²⁸Si in the p1/2–s1/2–d5/2 shell model with a surface delta force, spin 0

²⁸Si is modelled as eight protons and eight neutrons outside an inert ¹²C core, in the finite basis of the orbits 0p1/2, 1s1/2 and 0d5/2 at ε = 0, 3.1 and 3.9 MeV. They interact only through the surface delta force −4πA δ(Ω₁₂), with all radial integrals set to 1 and A = 1 MeV for pairs of isospin 0 and 0.8 MeV for isospin 1. Bound E, the lowest of the 31 levels with spin I = 0 and either parity.

After allowing for any numerical error, bounds are rounded outwards (lower ones down, upper ones up). Gaps come from the printed numbers, and each set of other percentages is rounded to sum to 100%, counting any unlisted rest.

Diagonal elements of the interaction V, in MeV:
p1/2–p1/2, J = 0, 1: −0.80, −1.00
p1/2–s1/2, J = 0, 1: −2.00, −1.33 (T = 0) and 0, −0.53 (T = 1)
p1/2–d5/2, J = 2, 3: −2.00, −1.14 (T = 0) and 0, −0.69 (T = 1)
s1/2–s1/2, J = 0, 1: −0.80, −1.00
s1/2–d5/2, J = 2, 3: −0.80, −2.00 (T = 0) and −0.96, 0 (T = 1)
d5/2–d5/2, J = 0…5: −2.40, −1.63, −0.55, −0.91, −0.23, −1.43
Between J = 0 pairs in p1/2, s1/2, d5/2, V ≈ [−0.80, −0.80, −1.39; −0.80, −0.80, −1.39; −1.39, −1.39, −2.40].

Average over all determinants of protons (p1/2)² (s1/2)² (d5/2)⁴, neutrons (p1/2)² (s1/2)² (d5/2)⁴. Pair counts times means of the unrounded V, isospin 0 then 1, are 3·(−1.000) + 3·(−0.800) for p1/2–p1/2, 4·(−1.500) + 12·(−0.400) for p1/2–s1/2, 8·(−1.500) + 24·(−0.400) for p1/2–d5/2, 3·(−1.000) + 3·(−0.800) for s1/2–s1/2, 8·(−1.500) + 24·(−0.400) for s1/2–d5/2 and (28/3)·(−1.286) + (56/3)·(−0.480) for d5/2–d5/2. With Σε = 43.6, this centroid, taken without regard to spin, is −42.16.

H is the sum over 120 pairs of V + (ε₁ + ε₂)/15, whose lowest eigenvalues, with their (J, T), are at least −3.617 (0⁺, 1), −2.553 (1⁺, 0), −2.409 (3⁺, 0), −1.794 (0⁻, 0), −1.741 (2⁻, 0), −1.127 (1⁻, 0), −1.023 (2⁺, 1), −0.909 (5⁺, 0) and −0.883 (3⁻, 0). So E ≥ 120·(−3.617) ≥ −434.04. By Yang's bound one pair state holds at most 16·6/(2·20) = 12/5 pairs, so filling the multiplets gives E ≥ (36/5)·(−3.617) + (36/5)·(−2.553) + (84/5)·(−2.409) + (12/5)·(−1.794) + 12·(−1.741) + (36/5)·(−1.127) + 36·(−1.023) + (132/5)·(−0.909) + (24/5)·(−0.883) ≥ −183.28.

Minimizing ⟨H⟩ over two-body density matrices that obey necessary conditions gives a lower bound. Coupled to good angular momentum, the matrix has 30 entries, with ⟨I²⟩ = 0. D, Q and G require ⟨O†O⟩ ≥ 0 for O = aa, a†a† and a†a, and T1 and T2 require ⟨O†O + OO†⟩ ≥ 0 for a†a†a† and a†a†a, in blocks labelled by the rank, parity and isospin of O. Where a row's optimum clearly violates a block not yet imposed, one is named.
conditions | blocks, largest size | E ≥ | gap | violated eigenvalue | time
D | 16, 3 | −313.91 | 2947% | G(1⁺, 0): −15 | 20 ms
DQ | 32, 3 | −55.30 | 47% | G(1⁺, 0): −0.21 | 30 ms
DG | 36, 3 | −56.02 | 55% | Q(3⁺, 0): −0.19 | 30 ms
DQG | 52, 3 | −52.04 | 11% | T2(5/2⁺, 1/2): −0.052 | 60 ms
+T1 | 75, 8 | −52.04 | 11% | T2(5/2⁺, 1/2): −0.052 | 0.1 s
+T2 | 102, 24 | −51.32 | 2.7% | – | 0.3 s
From above, diagonalization in the better parity sector (167 states, 50 ms) gives −51.08. So −51.32 ≤ E ≤ −51.08 MeV, with the lower bound from the +T2 row, whose own certificate isn't printed. Gaps to that upper bound are shares of 8.92 MeV, the trial state's gain below the centroid.

In the trial state, the DQG certificate's squares make up its gap of 0.96 MeV (G 66%, Q 34%). Of its 20 G blocks, these matter most. Listed, from unrounded values, are the lowest eigenvalue at the DQ optimum, the MeV lost if the block is dropped, its squares' value in the trial state, and the main transitions in its leading square (where that is well determined).
block | eigenvalue | loss | value | transitions
(1⁺, 0) | −0.21 | 0.47 | <0.001 | –
(3⁺, 0) | −0.06 | 0.37 | 0.41 | 53% d5/2→s1/2, 45% s1/2→d5/2
(3⁻, 0) | −0.05 | 0.35 | 0.10 | 90% d5/2→p1/2, 10% p1/2→d5/2
(0⁺, 1) | −0.18 | 0.23 | 0.02 | 69% d5/2→d5/2, 16% s1/2→s1/2, 15% p1/2→p1/2
(1⁻, 0) | −0.04 | 0.014 | 0.02 | 90% s1/2→p1/2, 10% p1/2→s1/2
(5⁺, 0) | 0.02 | 0.0081 | 0.07 | 100% d5/2→d5/2

The orbits' occupations (uncertified), and the number of pairs in the fullest J = 0 isotriplet:
optimum | p1/2 | s1/2 | d5/2 | pairs
DQ | 3.87 | 2.74 | 9.39 | 3.83
DQG | 3.91 | 3.12 | 8.97 | 3.76
+T1 | 3.91 | 3.12 | 8.97 | 3.76
+T2 | 3.92 | 3.05 | 9.03 | 3.41
diagonalization | 3.94 | 3.01 | 9.06 | 3.26

With ⟨H⟩ ≤ −51.08 added, the last rung proves that the lowest state has, on average, 3.76 to 4.00 nucleons in p1/2, 2.64 to 3.44 in s1/2 and 8.64 to 9.43 in d5/2. So s1/2 holds at least 0.56 fewer than the 4 of simple filling.